Six quantum particles joined as a network of 10 bonds: bounds from springs

Six distinguishable particles of mass 1, except that numbers 2 and 3 have mass 4, move in the two-dimensional continuum at zero total momentum. They are bonded along 12, 13, 24, 25, 26, 34, 35, 36, 46, 56, and H = Σpᵢ²/2mᵢ + Σ_bonds v(r), with ħ = 1. Bound the ground-state energy E for v = √r and v = r³.

Bounds are rounded outwards (lower ones down, upper ones up), and the constants in their formulas in the safe direction. Percentages come from the printed numbers.

If the kinetic energy is at least Σap², with each p conjugate to its bond, then E is at least the sum of the lowest levels e(a) of ap² + v. The naive split divides each particle's 1/2m equally among its bonds. Any springs kr²/2 on the bonds give a split that wastes nothing: if their ground state has ⟨r²⟩ = D on a bond, then a = kD²/2 and p = Σₗ⟨rₗ·r⟩pₗ/⟨r²⟩ (optimized Hall–Post). In the tables D, a and e are rounded down in turn, and sums count each bond of a row. For k = 1 the normal modes' z = ω² solve (z − 1)(z − 2)(z − 3)²(z − 5) = 0, and are 1, 2, 3, 3, 5, so Σω = ΣD ≈ 8.114.
bonds | naive a | D | a
12, 13 | 1/4 + 1/32 = 9/32 | 0.87183 | 0.38004
24, 25, 34, 35 | 1/32 + 1/6 = 19/96 | 0.76364 | 0.29157
26, 36 | 1/32 + 1/8 = 5/32 | 0.69857 | 0.24400
46, 56 | 1/6 + 1/8 = 7/24 | 0.95949 | 0.46031

For v = √r, scaling gives e(a) ≥ 1.51575 a^(1/5). The best springs obey k ∝ 1/D^(3/4), solved by iteration (0.05 s) and rounded.
bond | naive e | e at k = 1 | tuned k | D | a | e
12 (×2) | 1.176 | 1.24908 | 0.82 | 0.95481 | 0.37378 | 1.24494
24 (×4) | 1.096 | 1.18461 | 0.93 | 0.80505 | 0.30136 | 1.19246
26 (×2) | 1.045 | 1.14315 | 1 | 0.72855 | 0.26539 | 1.16253
46 (×2) | 1.184 | 1.29788 | 0.77 | 1.03491 | 0.41234 | 1.26963
Summing over bonds gives E ≥ 11.194 (naive), 12.11866 (k = 1) and 12.12404 (tuned k). Parabolas α + 0.481 kr²/2 that touch v lie above it, so envelope theory gives Σα + Σω ≤ 7.915 + 7.612 × √0.481, and E ≤ 13.195. A Gaussian with variances sD has ⟨H⟩ ≤ 1.9030/s + 10.382 s^(1/4), so E ≤ 12.197 at s = 0.78. Write it as exp(−ρ²/4s). Any function of this hyperradius ρ sees at most −0.76120∇² + 5.9505 √ρ in 10 dimensions, the operator that reproduces those terms, so E ≤ 12.177. A sum of 50 Gaussians reaches 12.153 (14 s).
Thus 12.12404 ≤ E ≤ 12.153. Relative to the best upper bound, the three splits fall short by 7.9%, 0.28% and 0.24%, and the envelope misses by 8.6%. Tuning the springs closes 16% of the gap left at k = 1.

For v = r³, scaling gives e(a) ≥ 2.18746 a^(3/5). The best springs obey k ∝ √D, solved by iteration (0.05 s) and rounded.
bond | naive e | e at k = 1 | tuned k | D | a | e
12 (×2) | 1.021 | 1.22415 | 0.95 | 0.89792 | 0.38297 | 1.22981
24 (×4) | 0.827 | 1.04420 | 0.9 | 0.79746 | 0.28617 | 1.03255
26 (×2) | 0.718 | 0.93836 | 0.86 | 0.73390 | 0.23160 | 0.90945
46 (×2) | 1.044 | 1.37331 | 1 | 0.98733 | 0.48741 | 1.42127
Summing over bonds gives E ≥ 8.874 (naive), 11.24844 (k = 1) and 11.25126 (tuned k). Parabolas α + 2.4 kr²/2 that touch v lie below it, so envelope theory gives Σα + Σω ≥ −2.024 + 7.813 × √2.4, and E ≥ 10.079. A Gaussian with variances sD has ⟨H⟩ ≤ 1.9535/s + 29.215 s^(3/2), so E ≤ 11.299 at s = 0.288. Functions of its hyperradius see at most −0.78140∇² + 0.86110 ρ³ in 10 dimensions, so E ≤ 11.283. A sum of 50 Gaussians reaches 11.268 (7.8 s).
Thus 11.25126 ≤ E ≤ 11.268. Relative to the best upper bound, the three splits fall short by 21%, 0.17% and 0.15%, and the envelope misses by 11%. Tuning the springs closes 14% of the gap left at k = 1.